Stability against breakup of charges (+3, +2, −1, −2, −2) of masses (1, 1, 1, 1, 1)

Five point charges move in continuous three-dimensional space, with H = Σ pᵢ²/2mᵢ + Σᵢ<ⱼ qᵢqⱼ/rᵢⱼ and ħ = 1. Particles 1 to 5 have charges +3, +2, −1, −2, −2 and masses 1, 1, 1, 1, 1. E is the bottom of the spectrum, at zero total momentum, with identical particles symmetric in space. Labels such as 13 name groups of particles. Is there a bound state, and by how much?

All bounds are rounded outwards (lower ones down, upper ones up), with T rounded up. Percentages come from the printed numbers and, except the first trial function's, are rounded down.

By the HVZ theorem the continuum starts at the lowest breakup into two fragments. A trial energy proves binding only against lower bounds on those. A fragment with no attraction counts as 0, and a pair with attraction −g/r and ν = 1/mᵢ + 1/mⱼ has −g²/(2ν). Triples are bounded below by a verified local energy (Barta) or by their pairs, and quadruples by a splitting into triples. Upper bounds come from Gaussians or from their own breakups. Rounded outwards:
13: g = 3, ν = 2, energy −2.25
14, 15: g = 6, ν = 2, energy −9
23: g = 2, ν = 2, energy −1
24, 25: g = 4, ν = 2, energy −4
123: [−2.2554, −2.2500], not shown to be below its pair 13
124, 125: [−9.0166, −9.0000], not shown to be below its pair 14
134, 135: [−9.4096, −9.3903], at least 4.3% below its pair 14
145: [−11.7818, −11.7576], at least 30% below its pair 14
234, 235: [−4.0074, −4.0000], not shown to be below its pair 24
245: [−4.2208, −4.1920], at least 4.8% below its pair 24
1234, 1235: [−10.0826, −10.0000]
1245: [−15.0909, −13.7656]
1345: [−11.9092, −11.7576]
2345: [−4.5629, −4.1920]

The breakups, up to symmetry, are:
fragments | their charges | energy
1245 + 3 | +1, −1 | [−15.0909, −13.7656]
134 + 25 | 0, 0 | [−13.4096, −13.3903]
234 + 15 | −1, +1 | [−13.0074, −13.0000]
145 + 23 | −1, +1 | [−12.7818, −12.7576]
1345 + 2 | −2, +2 | [−11.9092, −11.7576]
1234 + 5 | +2, −2 | [−10.0826, −10.0000]
124 + 35 | +3, −3 | [−9.0166, −9.0000]
245 + 13 | −2, +2 | [−6.4708, −6.4420]
2345 + 1 | −3, +3 | [−4.5629, −4.1920]
123 + 45 | +4, −4 | [−2.2554, −2.2500]
345 + 12 | −5, +5 | 0
The lowest is 1245 + 3. If the lowest breakup has oppositely charged fragments, their 1/r tail binds them. So it's enough to get below the breakups whose fragments aren't oppositely charged, which lie at or above −13.4096 (134 + 25). The fragments 1245 + 3 already do, so the system is bound whatever a trial function gives.

A first trial function is exp(−Σ aᵢⱼrᵢⱼ²), with a₁₃ = 0.040, a₁₄ = a₁₅ = 1.4, a₂₃ = 0.11, a₂₄ = a₂₅ = 0.20 and the rest zero. Its kinetic energy is (3/2)Σaν ≈ (3/2)(0.040 × 2 + 2 × 1.4 × 2 + 0.11 × 2 + 2 × 0.20 × 2) ≈ 10.05. Each ⟨1/r⟩ is √(8/(πΩ)), where Ω is the pair's resistance in a network of conductances aᵢⱼ: Ω₁₂ = 2.636, Ω₁₃ = 8.084, Ω₁₄ = Ω₁₅ = 0.6662, Ω₂₃ = 6.854, Ω₂₄ = Ω₂₅ = 2.643, Ω₃₄ = Ω₃₅ = 8.267, Ω₄₅ = 1.250. The potential energy is 6 × 0.9829 − 3 × 0.5613 − 12 × 1.955 − 2 × 0.6095 − 8 × 0.9816 + 4 × 0.5550 + 4 × 1.427 ≈ −20.39. The total, about −10.34, is 31% short of −15.0909.

Sums of such Gaussians, symmetrized and with every aᵢⱼ locally optimized as a random search adds terms, under a growing cap on their widths, give in ball arithmetic the upper bounds U. Margins are relative, and rounded down.
Gaussians | U | margin below −15.0909 | below −13.7656 (no proof) | seconds
1 | −11.69 | −22.6% | −15.1% | 0.03
4 | −13.44 | −11.0% | −2.37% | 0.1
12 | −13.98 | −7.37% | 1.55% | 0.6
35 | −14.1667 | −6.13% | 2.91% | 1.8
100 | −14.2180 | −5.79% | 3.28% | 5.7
300 | −14.2279 | −5.72% | 3.35% | 26

The system is bound, as argued above. But U doesn't get below −15.0909, so no least binding energy is proved. A separate splitting of H into triples gives E ≥ −16.908, so the binding energy is at most 3.15.

In the last trial state (⟨1/r⟩ is rounded so as to raise the energy, and ⟨r⟩ is uncertified):
pairs | qᵢqⱼ | ⟨1/r⟩ | ⟨r⟩ | ⟨r⟩ of the pair alone
12 | +6 | 1.0561 | 1.20 | –
13 | −3 | 0.79669 | 1.84 | 1.00
14, 15 | −6 | 2.2931 | 0.721 | 0.500
23 | −2 | 0.79919 | 1.84 | 1.50
24, 25 | −4 | 1.4300 | 1.05 | 0.750
34, 35 | +2 | 0.72013 | 1.90 | –
45 | +4 | 1.3183 | 1.01 | –
Its potential energy is thus V ≤ −28.455, and its kinetic energy is found to be T ≤ 5.1903/m₁ + 1.7251/m₂ + 0.40677/m₃ + 3.4530/m₄ + 3.4530/m₅. For other masses the same state, best dilated, gives E ≤ −V²/(4T). That proves binding if it's below each breakup whose fragments don't have opposite charges, since a 1/r tail binds any that do. For a fragment of three or more, lighter particles keep the lower bound, and ones f times as heavy at worst multiply it by f. For example:
change | T | E ≤ | those breakups ≥ | verdict
m₁ × 0.8 | 15.526 | −13.037 | −13.410 (134 + 25) | undecided
m₁ × 1.25 | 13.191 | −15.345 | −15.762 (134 + 25) | undecided
m₂ × 0.8 | 14.660 | −13.807 | −12.966 (134 + 25) | bound
m₂ × 1.25 | 13.884 | −14.579 | −13.855 (134 + 25) | bound
m₃ × 0.8 | 14.330 | −14.125 | −13.410 (134 + 25) | bound
m₃ × 1.25 | 14.147 | −14.308 | −15.762 (134 + 25) | undecided
m₄ × 0.8 | 15.092 | −13.412 | −13.410 (134 + 25) | bound
m₄ × 1.25 | 13.538 | −14.952 | −15.762 (134 + 25) | undecided
m₄ and m₅ × 0.8 | 15.955 | −12.687 | −12.966 (134 + 25) | undecided
m₄ and m₅ × 1.25 | 12.847 | −15.756 | −16.207 (134 + 25) | undecided